Density-matrix bounds for BrCF as F–C–Br bends, (6e, 6o)

The model geometry is Cs, with these bond lengths in Å: C–F 1.28; C–Br 1.93. Angle: Br–C–F 107°. From there the angle F–C–Br is set to θ = 90°, 105°, 120°, 135°, 150°, 165° and 180°. At each point H is the Coulomb Hamiltonian of 6 electrons in the 6 natural orbitals of a ¹A′ CASSCF/cc-pVDZ solution, with 22 inner orbitals (17 a′, 5 a″) kept full. This finite model is defined by its integrals in double precision, and its lower bounds say nothing about the continuum.

Orbitals at 105° (Cs labels; main atomic weights; outer means beyond the valence shells):
1 (a″): F 2pπ
2 (a′): σ(C–F); F 2p 69%, C 2p 26%
3 (a′): σ(C–Br); Br 4p 58%, C 2p 39%
4 (a′): σ*(C–Br); C 2p 40%, Br 4p 35%
5 (a″): partly outer
6 (a′): σ*(C–F); C 2p 50%, F 2p 16%, non-valence 17%

E(θ) is H's lowest singlet eigenvalue, in millihartree (mEh) from −2709.587 hartree. The correlation energy will mean its depth below the restricted Hartree–Fock solution of H that is reached from Φ, the closed-shell determinant of these orbitals with most weight in that state. How do the lower bounds hold up along this path, and do MP2 or coupled cluster fall below them?

Energy bounds are rounded outwards (lower ones down, upper ones up), and MP2, CCSD and CCSD(T) energies towards E. The bounds' gaps, and the percentages that follow, come from the printed numbers.

⟨H⟩ is linear in the one- and two-electron density matrices (the moments), so its minimum under conditions that every state obeys is a lower bound, here certified in interval arithmetic. The minimizing moments are called the optimum. With annihilators a, occupations n = a†a and their total N, ⟨B†B⟩ ≥ 0 for any linear combination B of monomials aa (D), a†a† (Q) or a†a (G). For aaa (T1) or a†aa (T2), the three-electron terms cancel in ⟨B†B + BB†⟩ ≥ 0. The moments are spin-invariant, and obey the sum rules ⟨X(N − 6)⟩ = ⟨XS_z⟩ = 0 for X = 1 or a†a.

Full CI gives the trial state Ψ (¹A′), which is numerically exact, so the gaps below are the lower bounds' own slack.
θ | natural occupations | weight of Φ | correlation energy | E ≤
90° | 1.98 1.98 1.96 0.04 0.02 0.02 | 0.96 | 83.6 | −62.928
105° | 1.98 1.98 1.96 0.04 0.02 0.02 | 0.96 | 82.9 | −83.721
120° | 1.98 1.98 1.96 0.04 0.02 0.02 | 0.96 | 83.7 | −74.468
135° | 1.98 1.98 1.95 0.05 0.02 0.02 | 0.95 | 86.0 | −46.508
150° | 1.98 1.97 1.93 0.07 0.02 0.02 | 0.94 | 90.3 | −5.175
165° | 1.98 1.97 1.89 0.11 0.02 0.02 | 0.92 | 97.9 | 45.079
180° | 1.98 1.98 1.71 0.29 0.02 0.02 | 0.84 | 105 | 90.001

Lower bounds, with each gap as a share of the correlation energy:
θ | DQ | DQG | DQG+T1 | DQG+T1+T2
90° | −289 (270%) | −65.50 (3.1%) | −63.985 (1.3%) | −63.151 (0.27%)
105° | −303 (265%) | −86.18 (3.0%) | −84.737 (1.2%) | −83.937 (0.26%)
120° | −289 (256%) | −76.91 (2.9%) | −75.479 (1.2%) | −74.682 (0.26%)
135° | −258 (246%) | −49.04 (2.9%) | −47.546 (1.2%) | −46.724 (0.25%)
150° | −214 (231%) | −7.93 (3.1%) | −6.277 (1.2%) | −5.397 (0.25%)
165° | −160 (209%) | 41.88 (3.3%) | 43.866 (1.2%) | 44.849 (0.23%)
180° | −99.0 (180%) | 86.33 (3.5%) | 88.655 (1.3%) | 89.767 (0.22%)
mean seconds | 0.04 | 0.06 | 0.1 | 0.5

Next is the DQG optimum, uncertified. An eigenvalue is the least value of a condition's mean square over B with coefficients of norm 1 (– if above −10⁻⁵).
θ | DQG gap | largest difference from Ψ's occupations | T1 eigenvalue | T2 eigenvalue | gap closed by T1
90° | 2.572 | 0.0019 | −0.0033 | −0.0047 | 59%
105° | 2.459 | 0.0019 | −0.0033 | −0.0047 | 59%
120° | 2.442 | 0.0019 | −0.0035 | −0.0050 | 59%
135° | 2.532 | 0.0020 | −0.0037 | −0.0055 | 59%
150° | 2.755 | 0.0028 | −0.0041 | −0.0062 | 60%
165° | 3.199 | 0.0041 | −0.0045 | −0.0065 | 62%
180° | 3.671 | 0.0088 | −0.0048 | −0.0068 | 63%

At 105°, Ψ has the leading weights |222000⟩ 0.959, |220200⟩ 0.016, |112011⟩ 0.0085 (digits are occupations of that point's natural orbitals, in order). The DQG optimum violates T2, for example on orbitals 1 [F 2pπ], 4 [σ*(C–Br)] and 5 [partly outer]. For B = a†₄↑a₅↑a₁↑ (braces are anticommutators), {B†, B} = n₁↑(1−n₄↑)n₅↑ + (1−n₁↑)n₄↑(1−n₅↑) = n₄↑ − n₁↑n₄↑ + n₁↑n₅↑ − n₄↑n₅↑ has the mean 0.0003 in Ψ, but −0.0016 in that optimum. Alone, this inequality gives E ≥ −86.10, closing 3.3% of the gap.

That optimum also violates T1, for example on orbitals 1 [F 2pπ], 3 [σ(C–Br)] and 5 [partly outer]. For B = a₅↑a₃↑a₁↑, {B†, B} = n₁↑n₃↑n₅↑ + (1−n₁↑)(1−n₃↑)(1−n₅↑) = 1 − n₁↑ − n₃↑ − n₅↑ + n₁↑n₃↑ + n₁↑n₅↑ + n₃↑n₅↑ has the mean 0.0002 in Ψ, but −0.0014 in that optimum. Alone, this inequality gives E ≥ −86.12, closing 2.4% of the gap.

At 180°, where the DQG gap is largest in mEh, Ψ has the leading weights |222000⟩ 0.836, |220200⟩ 0.139, |112011⟩ 0.0062. The DQG optimum violates T2, for example on orbitals 1 [F 2pπ], 4 [σ*(C–Br)] and 5 [partly outer]. For B = a†₄↓a₅↑a₁↑, {B†, B} = n₁↑(1−n₄↓)n₅↑ + (1−n₁↑)n₄↓(1−n₅↑) = n₄↓ − n₁↑n₄↓ + n₁↑n₅↑ − n₄↓n₅↑ has the mean 0.0003 in Ψ, but −0.0015 in that optimum. Alone, this inequality gives E ≥ 86.41, closing 2.2% of the gap.

MP2, CCSD (iterated from the CISD amplitudes) and CCSD(T) are floating-point values for the same H, on the restricted Hartree–Fock solution that Φ relaxes to.
θ | HOMO–LUMO gap (hartree) | MP2 | CCSD | CCSD(T)
90° | 0.79 | −47.7 | −62.24 | −62.761
105° | 0.81 | −68.6 | −83.06 | −83.554
120° | 0.79 | −58.7 | −73.81 | −74.296
135° | 0.73 | −29.4 | −45.83 | −46.326
150° | 0.65 | 14.4 | −4.44 | −4.980
165° | 0.55 | 69.7 | 45.96 | 45.31
180° | 0.39 | 126.7 | 92.00 | 90.38
All the values shown lie above the upper bounds, and so above E.

One point's lower bound and another's upper bound enclose E(180°) − E(105°), which the trial energies put at 173.722.
conditions | at least | at most | width over that
DQG | 86.33 − (−83.721) = 170.051 | 90.001 − (−86.18) = 176.181 | 3.5%
DQG+T1 | 88.655 − (−83.721) = 172.376 | 90.001 − (−84.737) = 174.738 | 1.4%
DQG+T1+T2 | 89.767 − (−83.721) = 173.488 | 90.001 − (−83.937) = 173.938 | 0.26%
DQG proves that 105° is the lowest of these points in this orbital space, whereas DQ cannot rule out 90°, 120°, 135°, 150°, 165° or 180°.